Density-matrix conditions for a seven-site cluster with 14 bonds in the Hubbard model

The seven sites have one orbital each, and the 14 bonds are 1–2–3–4–5–6, 1–3, 1–4, 1–5, 2–4, 2–5, 3–5, 4–6, 4–7 and 5–7. The Hamiltonian is H = −t Σ hᵢⱼ + U Σ nᵢ↑nᵢ↓, where hᵢⱼ = Σσ (c†ᵢσ cⱼσ + h.c.) hops along a bond. Here t = −1 and U = 6, so energies are in units of |t|.

We bound E₀, the lowest energy of this finite lattice model with six electrons and any spin, by minimizing ⟨H⟩ under conditions that every two-electron density matrix obeys. The dual solutions are verified in interval arithmetic.

Bounds are rounded outwards (lower ones down, upper ones up). Gaps, gains and their percentages come from the printed numbers.

The one-electron levels are −2.222, −1 (three times), 0, 0.818 and 4.404, so six free electrons leave an open shell, with four in the three orbitals at −1. The best determinant found, with Sᶻ = 1, gives E₀ ≤ −5.059 and a Lanczos vector of spin 1 over 1225 determinants gives E₀ ≤ −5.317, a correlation energy of 0.258.

Averaged over spin rotations and the 24 permutations of the sites that preserve H, the one- and two-electron density matrices have 107 distinct entries, which fix ⟨H⟩ and are tied by ⟨Σnᵢ⟩ = 6 and ⟨c†c(Σnᵢ − 6)⟩ = 0. Condition D asks for ⟨A†A⟩ ≥ 0 for every combination A of products cc, which gives blocks of 28 singlet and 21 triplet pairs. Alone, it lets all 15 electron pairs take the ground state of two electrons with the one-body terms divided by 5. That energy is at least −0.7601 for a singlet and −0.6444 for a triplet, so E₀ ≥ 15×(−0.7601) = −11.4015. This puts 4.93 electrons in one orbital.

Q does the same for c†c†, and G for c†c less a constant, with 49 charge and 49 spin operators. T1 and T2 ask for ⟨A†A + AA†⟩ ≥ 0 with A made of ccc or of c†cc, in which three-electron terms cancel; T2 has 343 spin-½ and 147 spin-3/2 operators. Symmetry splits the blocks further.

conditions | largest block | seconds | E₀ ≥ | gap/correlation energy
DQ | 13 | 0.04 | −6.297 | 380%
DG | 19 | 0.06 | −5.782 | 180%
DQG | 19 | 0.08 | −5.703 | 150%
DQG + T1 | 32 | 0.1 | −5.527 | 81%
DQG + T2 terms within a bond | 34 | 0.1 | −5.692 | 145%
DQG + T2 terms on any two sites | 49 | 0.1 | −5.646 | 128%
DQG + T1 + T2 | 100 | 0.8 | −5.415 | 38%

The optima found violate the missing conditions by these lowest eigenvalues, for A with a unit vector of coefficients over distinct products of spin orbitals.

optimum | Q (singlet, triplet) | G (charge, spin) | T1 (spin ½, 3/2) | T2 (spin ½, 3/2)
D | −1.8, −1.8 | −3.5, −9.9 | −1.9, −1.9 | −9.9, −9.9
DQ | imposed | −0.28, −0.26 | −0.13, −0.086 | −0.34, −0.34
DG | −0.056, ≥ 0 | imposed | −0.086, −0.050 | −0.12, −0.073
DQG | imposed | imposed | −0.046, −0.043 | −0.081, −0.073
DQG + T1 | imposed | imposed | imposed | −0.023, −0.028

A most violated T2 operator at the DQG optimum has 1%, 43% and 56% of its weight on one, two and three sites. Of the 0.288 that T1 and T2 gain together, T1 alone brings 61% and T2 within bonds 4%. Taking one block out of DQG lowers its unrounded bound by 0.833 for D's singlets, 0.206 for G's spin block, 0.080 for Q's singlets, 0.038 for G's charge block and 0.017 for D's triplets, and by under 0.001 for Q's triplets. Some of the uncertified optimal moments compare with the symmetry-averaged trial state's as follows.

moment | DQ | DQG | all five | trial state
⟨n₁⟩ | 0.867 | 0.849 | 0.814 | 0.793
⟨n₄⟩ | 0.876 | 0.864 | 0.874 | 0.873
⟨n₆⟩ | 0.824 | 0.862 | 0.905 | 0.939
⟨n₁↑n₁↓⟩ | 0.009 | 0.009 | 0.006 | 0.004
⟨n₄↑n₄↓⟩ | 0.018 | 0.031 | 0.043 | 0.044
⟨n₆↑n₆↓⟩ | 0.005 | 0.011 | 0.020 | 0.025
⟨h₁₂⟩ | −0.514 | −0.465 | −0.414 | −0.415
⟨h₁₄⟩ | −0.338 | −0.361 | −0.404 | −0.411
⟨h₄₅⟩ | −0.248 | −0.265 | −0.246 | −0.255
⟨h₄₆⟩ | −0.726 | −0.634 | −0.594 | −0.562
⟨S₁·S₂⟩ | −0.034 | 0.038 | 0.104 | 0.143
⟨S₁·S₄⟩ | −0.121 | −0.036 | 0.030 | 0.111
⟨S₄·S₅⟩ | 0.111 | 0.134 | 0.145 | 0.147
⟨S₄·S₆⟩ | −0.317 | −0.239 | −0.260 | −0.289
natural occupation 2 | 1.124 | 1.082 | 1.021 | 1.000
natural occupation 3 | 1.124 | 1.082 | 1.021 | 1.000
natural occupation 4 | 1.000 | 0.997 | 0.997 | 1.000
natural occupation 5 | 0.655 | 0.778 | 0.932 | 1.000

As U varies, the first three rungs give these lower bounds.

U | best determinant | trial spin | E₀ ≤ | DQ | DG | DQG | last gap/correlation energy
−4 | −16.538 | 0 | −17.193 | −61.746 | −17.322 | −17.300 | 16%
1 | −7.240 | 0 | −7.300 | −7.516 | −7.498 | −7.362 | 103%
2 | −6.217 | 0 | −6.381 | −6.943 | −6.752 | −6.623 | 148%
4 | −5.465 | 1 | −5.700 | −6.490 | −6.062 | −6.002 | 129%
8 | −4.824 | 1 | −5.077 | −6.184 | −5.627 | −5.532 | 180%
16 | −4.434 | 1 | −4.653 | −5.986 | −5.383 | −5.249 | 272%